The scattering length of the potential e^(−r) + 4e^(−6r) in the s wave, bounded by its Born series

In the continuum in three dimensions, H = −∇² + g v(r) (ħ = 1, mass ½), with v(r) = e^(−r) + 4e^(−6r). At zero energy and ℓ = 0 the radial function R approaches 1 − a/r. How tightly do N Born terms confine a at g = −0.82 and g = 2, and what changes with v multiplied by e^(−r)?

Bounds are rounded outwards (lower ones down, upper ones up), as is the limit on the eigenvalues x, but coefficients in formulas go to the nearest. Percentages, except shares of μ, come from the printed numbers.

Expand r R = Σ(−g)ⁿfₙ from the free solution f₀ = r. Later orders are bounded and solve −fₙ₊₁″ = v fₙ with fₙ₊₁(0) = 0. Then a = m₀g − m₁g² + m₂g³ − …, with mₙ = fₙ₊₁(∞).

v f₀ = r e^(−r) + 4r e^(−6r)
f₁ = 55/27 − (2 + r)e^(−r) − (1/27 + r/9)e^(−6r)
m₀ = 55/27 ≈ 2.037037
v f₁ = 55e^(−r)/27 − (2 + r)e^(−2r) + 220e^(−6r)/27 − (217/27 + 37r/9)e^(−7r) − (4/27 + 4r/9)e^(−12r)
f₂ = 882725/666792 − 55e^(−r)/27 + (3/4 + r/4)e^(−2r) − 55e^(−6r)/243 + (1741/9261 + 37r/441)e^(−7r) + (1/648 + r/324)e^(−12r)
m₁ = 882725/666792 ≈ 1.323839
m₂ ≈ 0.9451660, m₃ ≈ 0.6847964, m₄ ≈ 0.4975596, m₅ ≈ 0.3617289

These are moments of a positive measure μ on the eigenvalues x of the Birman–Schwinger kernel K = √v (−∇²)⁻¹ √v, and a = ∫ g dμ/(1 + gx). Here Tr K = 10/9 ≈ 1.1111 and Tr K² = 2225/3969 ≈ 0.56059, which exceeds each x², so 0 < x < 1/1.33. For g > −1.33, Jensen's inequality for dμ shows that (55g/27)/(1 + 176545g/271656) is below a for repulsion and above it for attraction. For x dμ it gives a ≤ 55g/27 − (882725g²/666792)/(1 + 0.713959g). For (1 − 1.33x)dμ, whose mean is (m₁ − 1.33m₂)/(m₀ − 1.33m₁) ≈ 0.241622, it gives a ≥ 0.407183g/(1 + 0.241622g) + 1.62985g/(1 + 100g/133). With m₀m₂ − m₁² ≈ 0.17279, m₀m₃ − m₁m₂ ≈ 0.14371 and m₁m₃ − m₂² ≈ 0.013221, the two-point Gauss rule sharpens the first formula to (55g/27 + 0.370357g²)/(1 + 0.831696g + 0.0765157g²). Decimals are shown rounded, while these formulas, the Born sums and the bounds use unrounded ones. The tables use such rules for N moments, fixing nodes at the ends of the range as needed (Radau, Lobatto), and gaps are relative to a as found by direct integration.

At g = −0.82 the sector has no bound state, since 0.82 < 1.33:
N | Born sum | lower | upper | gap
1 | −1.670 | −4.36 | −1.67 | 70%
2 | −2.561 | −4.00 | −3.57 | 11%
3 | −3.082 | −3.902 | −3.817 | 2.2%
4 | −3.391 | −3.867 | −3.84709 | 0.52%
5 | −3.576 | −3.8494 | −3.848042 | 0.035%
6 | −3.686 | −3.848144 | −3.84808280 | 0.0016%
Direct integration (uncertified) gives −3.84808353, so the four-term sum misses by 12% and the Gauss rule by 0.026%.

At g = 2 the series diverges, its radius being below m₀/m₁ ≈ 1.539:
N | Born sum | lower | upper | gap
1 | 4.074 | 1.62 | 4.08 | 131%
2 | −1.221 | 1.77 | 1.960 | 10%
3 | 6.340 | 1.850 | 1.894 | 2.4%
4 | −4.617 | 1.8708 | 1.8801 | 0.50%
5 | 11.31 | 1.87138 | 1.872043 | 0.035%
6 | −11.85 | 1.8719442 | 1.872000 | 0.0030%
Direct integration (uncertified) gives 1.8719476, so the upper bound has 88% of the slack at N = 4.

With v multiplied by e^(−r):
v f₀ = r e^(−2r) + 4r e^(−7r)
f₁ = 375/1372 − (1/4 + r/4)e^(−2r) − (8/343 + 4r/49)e^(−7r)
m₀ = 375/1372 ≈ 0.2733236
m₁ ≈ 0.05089048, m₂ ≈ 0.01059588, m₃ ≈ 0.002249590
Now Tr K = 65/196 ≈ 0.33163 and Tr K² = 303025/6223392 ≈ 0.048691, so 0 < x < 1/4.5. For g > −4.5, 0.0657369g/(1 + 0.0724114g) + 0.207587g/(1 + 2g/9) ≤ a ≤ 375g/1372 − 0.0508905g²/(1 + 0.208209g). At g = −0.82 that is −0.265458 ≤ a ≤ −0.265389, around the integrated −0.26541895, a gap of 0.026% instead of 2.2%. The Gauss rule (375g/1372 + 0.0166111g²)/(1 + 0.246966g + 0.00721608g²) gives a ≤ −0.26541867. Numerically, the largest x is 1/4.685 instead of 1/1.375, and its share of μ 85% instead of 87%.